Choosing N-representability conditions beyond P, Q and G: 7 electrons in 8 orbitals of the radical [Li][As]C

The radical CH₃AsLi (SMILES [Li][As]C). Bond lengths in Å: Li–As 2.39; As–C 2.00. We keep 7 electrons in 8 delocalized ROHF/def2-SVP orbitals of the doublet, named by their main parts, and freeze the other 38. Filled in the mean field: 1 = σ(As–C) + σ(Li–As) + sp(As), 2 = σ(As–C) − σ(Li–As) − sp(As), 3 = σ(Li–As) − sp(As). Half filled: 4 = p(As). Empty: 5 = sp(Li), 6 = p(Li), 7 = σ*(Li–As), 8 = σ*(As–C).

H = Σ h_pq E_pq + ½ Σ (pq|rs)(E_pq E_rs − δ_qr E_ps), where E_pq = a_p†a_q + b_p†b_q, and a and b annihilate up and down electrons. Our bounds are for this finite model, defined by these rounded integrals, with h_pq = h_qp, (pq|rs) = (qp|rs) = (rs|pq) and all others zero. Repulsion integrals under 15 were replaced by their mean field. All energies are in millihartree.
h11 = −2767, h22 = −2370, h33 = −2158, h44 = −2146, h55 = −1086, h66 = −1229, h77 = −1458, h88 = −1957, h12 = −12, h17 = 233, h18 = −159, h27 = −165, h28 = −77, h35 = 220, h37 = 143, h46 = 206, h57 = −215, h78 = 35
(11|11) = 437, (11|22) = 388, (11|33) = 349, (11|44) = 355, (11|55) = 156, (11|66) = 195, (11|77) = 266, (11|88) = 403, (22|22) = 391, (22|33) = 315, (22|44) = 320, (22|55) = 151, (22|66) = 186, (22|77) = 250, (22|88) = 389, (33|33) = 354, (33|44) = 319, (33|55) = 169, (33|66) = 206, (33|77) = 265, (33|88) = 304, (44|44) = 364, (44|55) = 154, (44|66) = 198, (44|77) = 255, (44|88) = 311, (55|55) = 264, (55|66) = 229, (55|77) = 196, (55|88) = 145, (66|66) = 257, (66|77) = 217, (66|88) = 178, (77|77) = 245, (77|88) = 238, (88|88) = 427
(12|12) = 105, (13|13) = 62, (14|14) = 59, (17|17) = 24, (18|18) = 61, (23|23) = 29, (24|24) = 28, (27|27) = 15, (28|28) = 96, (34|34) = 21, (37|37) = 27, (38|38) = 17, (46|46) = 20, (48|48) = 17, (56|56) = 39, (57|57) = 22, (67|67) = 20
(11|12) = 36, (11|17) = −48, (11|18) = 35, (11|27) = 33, (11|35) = −41, (11|37) = −30, (11|46) = −46, (11|57) = 33, (11|78) = −18, (22|12) = 24, (22|17) = −35, (22|18) = −18, (22|27) = 34, (22|28) = −15, (22|35) = −34, (22|37) = −21, (22|46) = −36, (22|57) = 29, (33|12) = −31, (33|17) = −30, (33|18) = 35, (33|27) = 19, (33|28) = 30, (33|35) = −37, (33|37) = −20, (33|46) = −29, (33|57) = 30, (44|12) = −31, (44|17) = −39, (44|18) = 35, (44|27) = 26, (44|28) = 31, (44|35) = −33, (44|37) = −20, (44|46) = −44, (44|57) = 30, (55|13) = 22, (55|35) = 16, (55|37) = 18, (55|46) = 17, (55|57) = −31, (66|13) = 25, (66|23) = −15, (66|37) = 24, (66|46) = 16, (77|12) = −24, (77|13) = 24, (77|17) = −24, (77|18) = 16, (77|28) = 23, (88|12) = 65, (88|17) = −31, (88|27) = 30, (88|28) = −53, (88|35) = −33, (88|37) = −24, (88|46) = −37, (88|57) = 28, (88|78) = −18
(12|28) = −83, (13|23) = −30, (13|37) = 15, (13|38) = 19, (13|46) = 15, (14|16) = −15, (14|24) = −29, (14|48) = 19, (14|67) = 16, (17|28) = −16, (18|28) = 30, (36|56) = 15, (37|46) = 15

How cheaply can we bound the energy E of the lowest doublet to within 0.3? The variational 2-RDM (two-electron reduced density matrix) lower bound, or bootstrap, is a semidefinite program. Its unknowns are the one- and two-body moments (expectation values), and it minimizes ⟨H⟩ under conditions that the true state meets. The moments that it finds, the minimizer, need not be those of any state. They can be taken real, and averaged over spin rotations and the changes of orbitals' signs that leave H unchanged. For an open shell, averaging over rotations makes the program smaller but the bound weaker. We start with the sum rules ⟨N⟩ = 7, ⟨E_pq N⟩ = 7⟨E_pq⟩ and ⟨S²⟩ = ¾, and with ⟨O†O⟩ ≥ 0 for every O that removes two electrons (the P condition), adds two (Q) or moves one (G). At each step we try further conditions, going on to larger ones, up to a limit, if none gains much. We shortlist them by their results, and from that list keep the cheapest that meets the target, or else the cheapest that gains at least half as much as the best.

For orbital 1, say, n1 = E11, m1 = 2 − n1, q1 = n1 − 1, S1 is its spin, and z1, s1 and d1 project on zero, single and double occupation. A configuration lists the number of electrons in each orbital. The upper bound comes from a trial state, here the lowest doublet eigenvector, at −9875.593. Its main configurations, with their weights rounded down, are 22210000 98.1%, 20210002 0.91%, 11210002 0.17%, 22100110 0.15%, 22010020 0.13%, 02210002 0.12%. Numbers are computed in floating point unless they are called proved. Proved bounds are rounded outwards. Unproved energies and gains can be off by 1 in their last digit, as we round them so that they add up. Working uses the printed numbers, an expectation value given without working uses the unrounded moments, and a 0 may be a small number rounded.

Step 1. P, Q and G give −9880.196, which leaves a gap of 4.603. We show a few of the moments, rounded, in units of 10⁻⁴. We mostly pick ones that differ a lot from the trial state's, or that a test below depends on.
moment | meaning | trial state | minimizer
m3 | holes in orbital 3 | 53 | 201
n5 | electrons in sp(Li) | 2 | 96
s4 | p(As) singly occupied | 9975 | 9894
z1 | orbital 1 empty | 16 | 53
S1·S4 | spin correlation of orbital 1 and p(As) | −8 | −46
E81 | an electron from orbital 1 to σ*(As–C) | 114 | 75
E73E64 | electrons from orbital 3 to σ*(Li–As) and from p(As) to p(Li) | −557 | −964
Against the trial state, the minimizer changes the terms of H that move no electrons by +9.68. Among the others, it saves most on moving an electron from orbital 1 to σ*(As–C) (−3.20), then two electrons from orbital 3 and p(As) to p(Li) and σ*(Li–As) (−1.22), then two electrons from orbital 1 to p(As) and p(Li) (−1.14).

Erdahl's T2 condition is ⟨O†O + OO†⟩ ≥ 0 for any sum O of products of a creator followed by two annihilators. The three-body terms cancel. The negative eigenvalues of the whole T2 matrix, over spin orbitals, add up to −6533 in those units, with most weight on products of the orbitals 8†48 (4%), 1†14 (3%), 8†18 (3%) and 4†28 (3%).

To find the numbered tests, we scan thousands of simple inequalities at the minimizer, and pick a few that it breaks, favouring short ones with a large estimated gain. For contrast, we sometimes add one that it meets.

(1) An odd number of electrons in p(As) leaves a net spin. With Y = q4 and T = 2 S1 + S4, Y + 2Tz is odd, so its square is at least 1, and averaging over rotations gives 3Y² + 4T² ≥ 3.
⟨Y²⟩ = ⟨1 − s4⟩ = 10000 − 9894 = 106
⟨T²⟩ = ⟨3 s1 + ¾ s4 + 4 S1·S4⟩ = 3(25) + ¾(9894) + 4(−46) = 7311.5
⟨3Y² + 4T² − 3⟩ = 3(106) + 4(7311.5) − 30000 = −436, which is impossible. The trial state gives 292. Mixing in 436/728 ≈ 60% of the trial state would repair it, so alone it can close at most that much of the gap.

(2) While orbital 1 holds one electron, the other orbitals have spin 0 or 1, to make ½ in all. Then S1·S = ½(S² + S1² − (S − S1)²) is ¾ or −¼. So S1·S ≥ −¼ s1.
⟨S1·S⟩ = ⟨¾ s1 + S1·S2 + S1·S3 + S1·S4 + S1·S5 + S1·S6 + S1·S7 + S1·S8⟩ = ¾(25) + (−13) + 10 + (−46) + (−3) + (−4) + (−7) + 1 ≈ −43
⟨¼ s1 + S1·S⟩ = ¼(25) + (−43) ≈ −37, which is impossible. The trial state gives 11.8.

T2′ extends T2 by letting each of its two squares add its own single annihilators, on any of the same orbitals, to O. Braces limit O to some orbitals. Three sets in braces give the orbitals for each of O's three factors. Doublet or quartet limits O to that spin. We can ask that a few orbitals have a positive reduced density matrix, with only the electron numbers and spins that the other orbitals can complete. Its higher moments are new unknowns, shared with any other condition on those orbitals. Occupation probabilities are only the diagonal of a density matrix: each pattern of up and down electrons on the orbitals gets a nonnegative probability.
A condition's cost is its number of Lagrange multipliers: one for an equation or inequality, and r(r + 1)/2 for each spin block with r rows, which makes 6304 for P, Q and G. Its least eigenvalue is that of its matrix at the current minimizer, in the moments' units, with a row for each distinct product of operators. Its gain is the rise in the bound when we add it and solve again. A density matrix has a row for each allowed state. Higher moments are chosen to make the least eigenvalue as large as possible, even where kept conditions share them.
To search for good orbitals for a type of condition, we estimate the gains of many choices, solve with up to three of the most promising, and list the best. Other candidates may just take the orbitals of a numbered test. In all we solve with 13 conditions, and list 8.
condition | cost | least eigenvalue | gain
(1) alone | 1 | – | 0.146
(2) for every choice of orbitals | 8 | – | 0.169
occupation probabilities of {1,4,8} | 36 | −1.2 | 0.154
T2′ on {1,4} | 81 | −18 | 0.146
density matrix of {1,4,8} | 105 | −7.0 | 1.196
quartet T2 on {1,2,4,8} | 300 | −37 | 1.050
T2 on {1,4,8} | 423 | −89 | 1.170
T2 on {1,4,7,8}†{1,8}{1,2,4,8} | 1386 | −88 | 1.614
We keep the density matrix of {1,4,8}, and the gap falls to 3.407.

Step 2.
moment | meaning | trial state | minimizer
m3 | holes in orbital 3 | 53 | 179
m3n8 | holes in orbital 3 times electrons in σ*(As–C) | 12 | 161
S2·S4 | spin correlation of orbital 2 and p(As) | 0 | 29
S3·S7 | spin correlation of orbital 3 and σ*(Li–As) | −12 | −33
E71E82 | electrons from orbital 1 to σ*(Li–As) and from orbital 2 to σ*(As–C) | 434 | 889

The negative eigenvalues of T2 add up to −4796, led by 8†16 (2%), 8†26 (2%), 8†28 (2%) and 1†18 (2%).

(3) The spin of p(As) can couple to orbital 2 only while that holds one electron, and S2·S4 is −¾ in a singlet and ¼ in a triplet. So S2·S4 ≤ ¼ s2.
⟨¼ s2 − S2·S4⟩ = ¼(36) − 29 = −20, which is impossible. The trial state gives 6.4. So alone it can close at most 20/26.4 ≈ 76% of the gap.

(4) W = 2 S3·S7 + S1·S7 vanishes unless σ*(Li–As) has an unpaired electron. If only orbital 3 has one too, W ≥ −3/2, and if only 1 has, W ≥ −¾. If both have, W is ¾ in the quartet and −¾ ± ½√3 in the doublets. So, rounding down, W ≥ −(13/8) s7.
⟨(13/8) s7 + 2 S3·S7 + S1·S7⟩ = (13/8)(36) + 2(−33) + (−9) = −16.5, which is impossible. The trial state gives 8.1. So alone it can close at most 16.5/24.6 ≈ 67% of the gap.

We solve with 15 conditions, and list 10.
condition | cost | least eigenvalue | gain
(4) alone | 1 | – | 0.036
(3) alone | 1 | – | 0.017
density matrix of {2,4} | 15 | −10 | 0.017
density matrix of {1,3,7} | 105 | −0.52 | 0.108
T2 on {1,2,8} | 423 | −9.7 | 0.199
T2′ on {1,2,8} | 606 | −11 | 0.319
density matrix of {1,2,7,8} | 944 | −0.55 | 1.377
T2 on {1,2,7}†{1,3}{1,2,7,8} | 1266 | −21 | 0.453
quartet T2 on {1,2,4,7,8} | 1275 | −18 | 0.790
T2 on {1,4,7,8}†{1,8}{1,2,4,8} | 1386 | −29 | 0.431
We keep the density matrix of {1,2,7,8}, and the gap falls to 2.030.

Step 3.
moment | meaning | trial state | minimizer
m3 | holes in orbital 3 | 53 | 146
m3n5 | holes in orbital 3 times electrons in sp(Li) | 3 | 59
S2·S4 | spin correlation of orbital 2 and p(As) | 0 | 39
S3·S7 | spin correlation of orbital 3 and σ*(Li–As) | −12 | −27
E71E82 | electrons from orbital 1 to σ*(Li–As) and from orbital 2 to σ*(As–C) | 434 | 809

T1 is like T2, but for products of three annihilators. The negative eigenvalues of T1 add up to −587, led by 248 (11%), 126 (10%), 344 (6%) and 346 (5%). Those of T2 add up to −2709, led by 8†26 (4%), 2†24 (3%), 8†16 (2%) and 6†78 (2%).

(5) An odd number of electrons in orbital 3 and sp(Li) leaves a net spin. With Y = m3 − n5 − 1 and T = S3 + S5 + 2 S7, Y + 2Tz is odd, so 3Y² + 4T² ≥ 3.
⟨Y²⟩ = ⟨1 − m3 + 3 n5 + 2 z3 + 2 d5 − 2 m3n5⟩ = 10000 − 146 + 3(44) + 2(28) + 2(4) − 2(59) = 9932
⟨T²⟩ = ⟨¾ s3 + ¾ s5 + 3 s7 + 2 S3·S5 + 4 S3·S7 + 4 S5·S7⟩ = ¾(90) + ¾(36) + 3(30) + 2(−20) + 4(−27) + 4(−3) = 24.5
⟨3Y² + 4T² − 3⟩ = 3(9932) + 4(24.5) − 30000 = −106, which is impossible. The trial state gives 64.

(6) This tests a diagonal element of T2 on orbital 2, p(As) and σ*(As–C), with u = E42a8, writing (u,v) for ⟨u†v + vu†⟩.
(u,u) = ⟨½ m2 + ½ n8 + ½ m2q4 − ½ m2n8 − ½ q4n8 − 2 S2·S4⟩ = ½(235) + ½(284) + ½(−16) − ½(431) − ½(−25) − 2(39) = −29.5, which is impossible. The trial state gives 35. So alone it can close at most 29.5/64.5 ≈ 46% of the gap.

We solve with 25 conditions, and list 12. From a long list like this one we also drop some at random, but never the best of all.
condition | cost | least eigenvalue | gain
(6) alone | 1 | – | 0.011
occupation probabilities of {1,3,7} | 36 | −0.19 | 0.014
density matrix of {2,4,8} | 105 | −3.8 | 0.042
(5) for every choice of orbitals | 168 | – | 0.013
quartet T2 on {1,2,3,7}†{1,6,7}{3,6,7} | 300 | −7.7 | 0.108
T2 on {1,3,7} | 423 | −7.4 | 0.094
density matrix of {1,2,3,7} | 944 | −0.27 | 0.420
quartet T2 on {1,2,4,7,8} | 1275 | −5.1 | 0.101
T1 on {1,2,3,4,7,8} | 2695 | −33 | 0.379
T2′ on {1,2,3,4,7}†{3,8}{1,2,7} | 3093 | −22 | 0.207
T1 on {1,2,3,4,6,7,8} | 6958 | −35 | 0.706
quartet T2 on {1,2,3,4,6,7,8}†{1,2,7,8}{2,3,4,6,7,8} | 8001 | −19 | 0.393
The last addition has cut the gain of quartet T2 on {1,2,4,7,8} from 0.790 to 0.101. We keep the density matrix of {1,2,3,7}, and the gap falls to 1.610.

Step 4.
moment | meaning | trial state | minimizer
m3 | holes in orbital 3 | 53 | 128
z3 | orbital 3 empty | 18 | 26
S2·S4 | spin correlation of orbital 2 and p(As) | 0 | 37
S3·S4 | spin correlation of orbital 3 and p(As) | 0 | 26
E71E82 | electrons from orbital 1 to σ*(Li–As) and from orbital 2 to σ*(As–C) | 434 | 756
Against the trial state, the minimizer changes the terms of H that move no electrons by +3.93. Among the others, it saves most on moving two electrons from orbitals 1 and 2 to σ*(Li–As) and σ*(As–C) (−1.03), then an electron from orbital 1 to σ*(As–C) (−0.70), then two electrons from orbital 3 and p(As) to p(Li) and σ*(Li–As) (−0.69).

The negative eigenvalues of T2 add up to −2044, led by 8†26 (4%), 2†24 (4%), 4†28 (3%) and 8†16 (3%).

(7) The spin of p(As) can couple to orbital 3 only while that holds one electron. So S3·S4 ≤ ¼ s3.
⟨¼ s3 − S3·S4⟩ = ¼(76) − 26 = −7, which is impossible. The trial state gives 4.3. So alone it can close at most 7/11.3 ≈ 62% of the gap.

We solve with 7 conditions, and list 5.
condition | cost | least eigenvalue | gain
(7) alone | 1 | – | 0.010
(7) for every choice of orbitals | 56 | – | 0.054
density matrix of {1,2,4,8} | 944 | −1.1 | 0.686
quartet T2 on {1,2,4,7,8}†{1,2,4,8}{2,4,6,7,8} | 2485 | −19 | 0.128
quartet T2 on {1,2,4,6,7,8} | 4095 | −20 | 0.150
We keep the density matrix of {1,2,4,8}, and the gap falls to 0.924.

Step 5.
moment | meaning | trial state | minimizer
m3 | holes in orbital 3 | 53 | 137
m2m3 | holes in orbital 2 times holes in orbital 3 | 1 | 76
S3·S4 | spin correlation of orbital 3 and p(As) | 0 | 28
S3·S8 | spin correlation of orbital 3 and σ*(As–C) | 0 | 14
E73E64 | electrons from orbital 3 to σ*(Li–As) and from p(As) to p(Li) | −557 | −745

The negative eigenvalues of T1 add up to −344, led by 126 (12%), 347 (8%), 344 (6%) and 378 (6%). Those of T2 add up to −1510, led by 8†26 (5%), 8†16 (4%), 6†78 (3%) and 7†26 (2%).

(8) This tests the amplitude for moving a pair from orbital 2 to orbital 3 with the T2 operators u = E38a2, v = E38a1, w = E23a8 and x = E28a3.
(u,u) = ⟨m2 − ½ m2m3 − ½ m2n8 + ½ m3n8 − 2 S3·S8⟩ = 0
(v,v) = ⟨m1 − ½ m1m3 − ½ m1n8 + ½ m3n8 − 2 S3·S8⟩ = 19
(w,w) = ⟨m3 − ½ m2m3 + ½ m2n8 − ½ m3n8 − 2 S2·S3⟩ = 251
(x,x) = ⟨m3 − ½ m2m3 + ½ m2n8 − ½ m3n8 − 2 S2·S8⟩ = 263
(u,v) = ⟨−E21 + ½ E21m3 + ½ E21n8⟩ = −15
(u,w) = ⟨−½ E32²⟩ = −25
(u,x) = ⟨−½ E32²⟩ = −25
(v,w) = ⟨−½ E31E32⟩ = −6
(v,x) = ⟨−½ E31E32⟩ = −6
(w,x) = ⟨−½ m3 + ¼ m2m3 − ¼ m2n8 + ¼ m3n8 + S2·S3 + S2·S8 − S3·S8⟩ = −144
For O = 4u + 2v + w + x, (O,O) = 16(0) + 4(19) + 251 + 263 + 16(−15) + 8(−25) + 8(−25) + 4(−6) + 4(−6) + 2(−144) = −386, which is impossible. The trial state gives 173.

We solve with 14 conditions, and list 11.
condition | cost | least eigenvalue | gain
occupation probabilities of {1,3,8} | 36 | 0.13 | 0.000
T2 on {2,3}†{8}{1,2,3} | 99 | −9.6 | 0.011
density matrix of {1,2,3,8} | 944 | −0.47 | 0.226
quartet T2 on {1,2,4,6,8} | 1275 | −17 | 0.024
T2′ on {1,2,3,8} | 2928 | −26 | 0.082
quartet T2 on {1,2,4,6,7,8} | 4095 | −17 | 0.032
T2 on {1,2,3,7,8}†{4,6,8}{1,2,3,4} | 8210 | −10 | 0.091
T2′ on {1,3,4,6,7} | 10455 | −20 | 0.160
all of T1 | 15792 | −19 | 0.331
T2′ on {1,2,3,6,8}†{1,2,3,4,8}{1,2,3,6,8} | 19503 | −39 | 0.160
T2 on {1,2,3,5,6,7,8}†{4,6}{1,2,3,4,5,7,8} | 22141 | −16 | 0.201
We keep the density matrix of {1,2,3,8}, and the gap falls to 0.698.

Step 6.
moment | meaning | trial state | minimizer
m3 | holes in orbital 3 | 53 | 102
z3 | orbital 3 empty | 18 | 26
S3·S4 | spin correlation of orbital 3 and p(As) | 0 | 21
E64 | an electron from p(As) to p(Li) | 223 | 282
E63E74 | electrons from orbital 3 to p(Li) and from p(As) to σ*(Li–As) | 294 | 443

The negative eigenvalues of T1 add up to −151, led by 347 (14%), 344 (12%), 346 (9%) and 136 (6%). Those of T2 add up to −658, led by 6†46 (4%), 3†34 (3%), 6†36 (3%) and 6†44 (3%).

(9) Let T = S4 + S6 + S8, the spin of p(As), p(Li) and σ*(As–C), and X = s4 − s6 − s8. If just 4 is singly occupied, X = 1 and a spin is left over, so T² ≥ ¾. Otherwise X ≤ 0. So T² ≥ ¾X.
⟨T² − ¾X⟩ = ⟨(3/2) s6 + (3/2) s8 + 2 S4·S6 + 2 S4·S8 + 2 S6·S8⟩ = (3/2)(35) + (3/2)(22) + 2(−13) + 2(−4) + 2(−10) = 31.5, so it holds. The trial state gives 57.

(10) This tests the spins and occupations of orbital 3 and p(As) with the T2′ operators u = a3E34, v = E74a7, w = m3a4 and x = n7a4.
(u,u) = ⟨m3 − z3 − 2 S3·S4⟩ = 102 − 26 − 2(21) = 34
(v,v) = ⟨n7 − d7 − 2 S4·S7⟩ = 71 − 20 − 2(−6) = 63
(w,w) = ⟨m3 + 2 z3⟩ = 102 + 2(26) = 154
(x,x) = ⟨n7 + 2 d7⟩ = 71 + 2(20) = 111
(u,v) = ⟨−¼ m3n7 + S3·S7⟩ = −¼(101) + (−17) ≈ −42
(u,w) = ⟨½ m3 + z3⟩ = ½(102) + 26 = 77
(u,x) = ⟨½ m3n7⟩ = ½(101) = 50.5
(v,w) = ⟨−½ m3n7⟩ = −½(101) = −50.5
(v,x) = ⟨−½ n7 − d7⟩ = −½(71) − 20 = −55.5
(w,x) = ⟨m3n7⟩ = 101
For O = 4u + 2v − 2w + x, (O,O) = 16(34) + 4(63) + 4(154) + 111 + 16(−42) − 16(77) + 8(50.5) − 8(−50.5) + 4(−55.5) − 4(101) = −199, which is impossible. The trial state gives 84.

We solve with 8 conditions, and list 7.
condition | cost | least eigenvalue | gain
(10) for every choice of orbitals | 336 | – | 0.010
density matrices of {2,3,4}, {3,4,5}, {3,4,6} and {3,4,7} | 420 | −1.3 | 0.036
density matrix of {3,4,6,7} | 944 | −0.47 | 0.136
T2′ on {1,3,4,6,7} | 10455 | −15 | 0.129
quartet T2 on {2,3,4,5,6,7}†{1,3,4,5,6,7,8}{2,3,4,5,6,7,8} | 14196 | −2.8 | 0.034
all of T1 | 15792 | −16 | 0.183
T2 on {1,2,3,4,6,7,8}†{1,3,4,6,7}{1,2,3,4,6,8} | 57456 | −15 | 0.178
We keep the density matrix of {3,4,6,7}, and the gap falls to 0.562.

We stop here, as the program now has too many unknowns.

These six additions cost 4825, and fall short of the target. Leaving out each addition in turn would lose 0.000, 0.506, 0.138, 0.603, 0.185 and 0.136. For comparison, P, Q and G would leave 1.703 with all of T1 at a cost of 15792, or 0.092 with all of T2′ at a cost of 164856.

For the member of the multiplet with Sz = S, which S₊ annihilates, instead of the average over rotations, P, Q and G alone would cost 18200 and leave an energy gap of 2.376.

For the conditions that we kept, the Lagrange multipliers write H as a constant plus terms with nonnegative expectation values (a sum-of-squares certificate, too long to print). Rounding them and the trial state, checking in exact arithmetic and rounding the result outwards proves −9876.156 ≤ E ≤ −9875.592.
Evaluating the certificate in the trial state shows where the remaining gap is, rounded so as to add up: 0.093 in P, 0.058 in Q, 0.215 in G, 0.022 in the density matrix of {1,2,7,8}, 0.057 in the density matrix of {1,2,3,7}, 0.022 in the density matrix of {1,2,4,8}, 0.061 in the density matrix of {1,2,3,8} and 0.034 in the density matrix of {3,4,6,7}. The other condition has under 0.001.